Two charged anyons with statistics parameter 2/3 in a trap, between two solvable couplings

Two anyons in a plane gain the phase exp(iπα), α = 2/3, on exchange, and their wavefunction vanishes at contact. They have H = ½(p₁² + p₂² + r₁² + r₂²) + V in oscillator units, with V = 13/r at distance r. E is the lowest level with relative angular momentum α and an unexcited centre of mass.

Bounds are rounded outwards (lower ones down, upper ones up), and λ's fraction of the way between the solvable couplings is rounded down. Relative errors come from the printed numbers.

Write the state as f(r) times the free r^(2/3) exp(−r²/4). On f, H = 8/3 + K + V, and means ⟨…⟩ have the weight r^(7/3) exp(−r²/2). Here Krᵏ = k rᵏ − k(k + 4/3) rᵏ⁻². With V = λ/r and ε = E − 8/3, f = Σcₖrᵏ needs k(k + 4/3)cₖ = λcₖ₋₁ + (k − 2 − ε)cₖ₋₂, with c₀ = 1.

To end at degree 5 the series needs ε = 5, and then c₁ = (3/7)λ, c₂ = −3/4 + (9/140)λ², c₃ = −(69/364)λ + (9/1820)λ³, c₄ = 27/256 − (261/14560)λ² + (27/116480)λ⁴, c₅ = (33867/2213120)λ − (243/276640)λ³ + (81/11065600)λ⁵ and c₆ = −27/11264 + (73539/97377280)λ² − (27/1070080)λ⁴ + (81/486886400)λ⁶. The largest zero of c₆, λ ≈ 10.60336, gives the nodeless ground state f ≈ 1 + 4.544r + 6.478r² + 3.885r³ + 1.020r⁴ + 0.09621r⁵.

To end at degree 6 the series needs ε = 6, and then c₁ = (3/7)λ, c₂ = −9/10 + (9/140)λ², c₃ = −(213/910)λ + (9/1820)λ³, c₄ = 27/160 − (1341/58240)λ² + (27/116480)λ⁴, c₅ = (38043/1383200)λ − (189/158080)λ³ + (81/11065600)λ⁵, c₆ = −27/3520 + (203481/121721600)λ² − (459/12172160)λ⁴ + (81/486886400)λ⁶ and c₇ = −(3211083/5325320000)λ + (4239/86240000)λ³ − (2349/3043040000)λ⁵ + (243/85205120000)λ⁷. The largest zero of c₇, λ ≈ 13.51433, gives likewise f ≈ 1 + 5.792r + 10.84r² + 9.042r³ + 3.695r⁴ + 0.7205r⁵ + 0.05331r⁶.

ε(λ) is concave, being a minimum of linear functions, and λ = 13 lies at least 0.82331 of the way from 10.60336 to 13.51433, so ε ≥ 5 + 0.82331 ≥ 5.8233. The two exact states, used as trial states, give the tangents 5 + 2.39664 × 0.357608 ≤ 5.8571 and 6 − 0.51433 × 0.330816 ≤ 5.8299, whose slopes are their means of 1/r. The chord can be rescaled. Give the first problem 0.18 of the relative kinetic energy and 0.165 of the trap, and the second the rest. They use 10.60336(0.18³ × 0.165)^¼ + 13.51433(0.82³ × 0.835)^¼ ≈ 12.9996 of λ, so ε ≥ (20/3)√(0.18 × 0.165) + (23/3)√(0.82 × 0.835) − 5/3 ≥ 5.8261.

At λ = 13 itself, take ε = 5.821, the best from a scan, and stop at degree 6, working with exact coefficients and rounding only for display:
f ≈ 1 + (39/7)r + 9.9911r² + 7.9250r³ + 3.0398r⁴ + 0.54192r⁵ + 0.034307r⁶
(K + V − 5.821)f ≈ 0.001077r⁵ + 0.006141r⁶.
Both are positive, so Barta gives ε ≥ 5.821.
With 6.005 and degree 5:
f ≈ 1 + (39/7)r + 9.9635r² + 7.8185r³ + 2.8939r⁴ + 0.44609r⁵
(K + V − 6.005)f ≈ −0.003101r⁴ − 0.4483r⁵.
Their signs differ everywhere, so the mean energy is lower and ε ≤ 6.005.

⟨Krᵏ⟩ = 0 and ⟨r⟩ = μ = √2 Γ(13/6)/Γ(5/3) ≈ 1.695560 give ⟨r²⟩ = 10/3, ⟨r³⟩ = (13/3)μ, ⟨r⁴⟩ = 160/9, ⟨r⁵⟩ = (247/9)μ, ⟨r⁶⟩ = 3520/27, ⟨r⁷⟩ = (6175/27)μ and ⟨r⁸⟩ = 98560/81, and so on. So Barta's unrounded f has ⟨f²⟩ ≈ 100397, mean 5.821 + 0.00779651 and variance 1.495×10⁻⁵. The series ends at degree 7 with one change of sign at λ ≈ 11.24, where the second level is therefore at least 7, and it rises with λ, so Temple subtracts 1.495×10⁻⁵/(7 − 5.82879651).

Against the estimate ε ≈ 5.82878808 from 14 powers:
method | ε | relative error
chord | ≥ 5.8233 | 0.094%
rescaled chord | ≥ 5.8261 | 0.046%
series of degree 6 | ≥ 5.821 | 0.13%
Temple | ≥ 5.8287837 | 7.5×10⁻⁵%
better tangent | ≤ 5.8299 | 0.019%
series of degree 5 | ≤ 6.005 | 3.0%
mean of Barta's f | ≤ 5.8287966 | 0.00015%
Hence 8.4954503 ≤ E ≤ 8.4954633.